Shooting with a truncated series for a quartic-plus-sextic potential in three dimensions

(a) A particle in three dimensions has H = −∇² + V with V = r⁶/2 + r⁴ (ħ²/2m = 1). E₀ is its lowest energy with angular momentum ℓ = 3. Enclose E₀ with a few terms of a Taylor series.
(b) As in (a), with V = r⁶/2 + 2r⁴.
(c) As in (a), with V = r⁶/2 + 9r⁴.

(a) Writing ψ = r³Yf(r), with Y a spherical harmonic, makes f a radial function in 9 dimensions, with ∇²f = f″ + 8f′/r and weight r⁸.

Solve (H − E)Pφ = 0 by a series P = Σcₙrⁿ with c₀ = 1, and cut it off, leaving (H − E)Pφ = Rφ. If P > 0 and R ≥ 0, Barta's inequality gives E₀ ≥ E. If R ≤ 0 up to a first zero of P, then Pφ cut off there is a trial state, and E₀ ≤ E.

With E = 17 and φ = e^(−7r²/4), n(n + 7)cₙ = (7n + 1/2)cₙ₋₂ − (49/4)cₙ₋₄ + cₙ₋₆ + (1/2)cₙ₋₈. So c₂ = (29/2)/18 = 29/36 and c₄ = (551/24 − 49/4)/44 = 257/1056. Stopping there,
  P = 257r⁴/1056 + 29r²/36 + 1 > 0
  R = 257r¹⁰/2112 + 2047r⁸/3168 − 21235r⁶/12672 + 9347r⁴/6336 = (257/2112)r⁶(r² − 1)² + (1409/1584)r⁴(r² − 5/4)² + 1801r⁶/4224 + 721r⁴/8448 ≥ 0
so E₀ ≥ 17.

With E = 20 and φ = e^(−3r²/2), n(n + 7)cₙ = (6n − 5)cₙ₋₂ − 9cₙ₋₄ + cₙ₋₆ + (1/2)cₙ₋₈. So c₂ = 7/18, c₄ = (133/18 − 9)/44 = −29/792 and c₆ = (−899/792 − 7/2 + 1)/78 = −2879/61776. Stopping there,
  P(2) = 1 + 14/9 − 58/99 − 11516/3861 < 0
  −R = 2879r¹²/123552 + 2005r¹⁰/30888 − 11887r⁸/20592 + 48527r⁶/61776 = r⁶(r² − 2)²(2879r²/123552 + 37/234) + r⁶(9455/61776 − 2347r²/61776) ≥ 0 up to r = 2
so E₀ ≤ 20.

So 17.0 ≤ E₀ ≤ 20.0, a gap of 16% of the height above the bottom of the well. Numerically (uncertified) E₀ ≈ 18.95. On the same scale the lower bound misses it by 10%, and the upper by 5.5%.

(b) With E = 20 and φ = e^(−2r²), n(n + 7)cₙ = 8ncₙ₋₂ − 16cₙ₋₄ + 2cₙ₋₆ + (1/2)cₙ₋₈. So c₂ = 16/18 = 8/9 and c₄ = (256/9 − 16)/44 = 28/99. Stopping there,
  P = 28r⁴/99 + 8r²/9 + 1 > 0
  R = 14r¹⁰/99 + 100r⁸/99 − 445r⁶/198 + 134r⁴/99 = r⁴(r² − 1)²(14r²/99 + 128/99) + 13r⁶/66 + 2r⁴/33 ≥ 0
so E₀ ≥ 20.

With E = 23 and φ = e^(−3r²/2), n(n + 7)cₙ = (6n − 8)cₙ₋₂ − 9cₙ₋₄ + 2cₙ₋₆ + (1/2)cₙ₋₈. So c₂ = 4/18 = 2/9 and c₄ = (32/9 − 9)/44 = −49/396. Stopping there,
  P(3) = 1 + 2 − 441/44 < 0
  −R = 49r¹⁰/792 + 3r⁸/22 − 815r⁶/396 + 343r⁴/99 = r⁴(r² − 3)²(49r²/792 + 17/66) + (1/4)r⁴(r² − 77/36)² + 157r⁴/57024 ≥ 0 up to r = 3
so E₀ ≤ 23.

With E = 22 and φ = e^(−2r²), n(n + 7)cₙ = (8n − 2)cₙ₋₂ − 16cₙ₋₄ + 2cₙ₋₆ + (1/2)cₙ₋₈. So c₂ = 14/18 = 7/9, c₄ = (70/3 − 16)/44 = 1/6, c₆ = (23/3 − 112/9 + 2)/78 = −25/702 and c₈ = (−775/351 − 8/3 + 14/9 + 1/2)/120 = −1979/84240. Stopping there,
  P(2) = 1 + 28/9 + 8/3 − 800/351 − 31664/5265 < 0
  −R = 1979r¹⁴/168480 + 2729r¹²/42120 − 8171r¹⁰/21060 + 281r⁸/520 = r⁸(r² − 2)²(1979r²/168480 + 1177/10530) + 511r¹⁰/42120 + 3929r⁸/42120 ≥ 0 up to r = 2
so E₀ ≤ 22.

So 20.00 ≤ E₀ ≤ 22.00, a gap of 9.4% of the height above the bottom of the well. Numerically (uncertified) E₀ ≈ 21.386. On the same scale the lower bound misses it by 6.5%, and the upper bounds 23.00 and 22.00 by 7.5% and 2.9%.

(c) With E = 30 and φ = e^(−3r²), n(n + 7)cₙ = 12ncₙ₋₂ − 36cₙ₋₄ + 9cₙ₋₆ + (1/2)cₙ₋₈. So c₂ = 24/18 = 4/3 and c₄ = (64 − 36)/44 = 7/11. Stopping there,
  P = 7r⁴/11 + 4r²/3 + 1 > 0
  R = 7r¹⁰/22 + 211r⁸/33 − 229r⁶/22 + 75r⁴/11 = r⁴(r² − 1)²(7r²/22 + 75/11) + 7r⁸/33 + 32r⁶/11 ≥ 0
so E₀ ≥ 30.

With E = 33 and φ = e^(−5r²/2), n(n + 7)cₙ = (10n − 8)cₙ₋₂ − 25cₙ₋₄ + 9cₙ₋₆ + (1/2)cₙ₋₈. So c₂ = 12/18 = 2/3, c₄ = (64/3 − 25)/44 = −1/12 and c₆ = (−13/3 − 50/3 + 9)/78 = −2/13. Stopping there,
  P(2) = 1 + 8/3 − 4/3 − 128/13 < 0
  −R = r¹²/13 + 445r¹⁰/312 − 535r⁸/156 + 389r⁶/156 = (286225/242736)r⁶(r² − 778/535)² + r¹²/13 + 19995r¹⁰/80912 ≥ 0 up to r = 2
so E₀ ≤ 33.

So 30.0 ≤ E₀ ≤ 33.0, a gap of 9.4% of the height above the bottom of the well. Numerically (uncertified) E₀ ≈ 31.77. On the same scale the lower bound misses it by 5.6%, and the upper by 3.9%.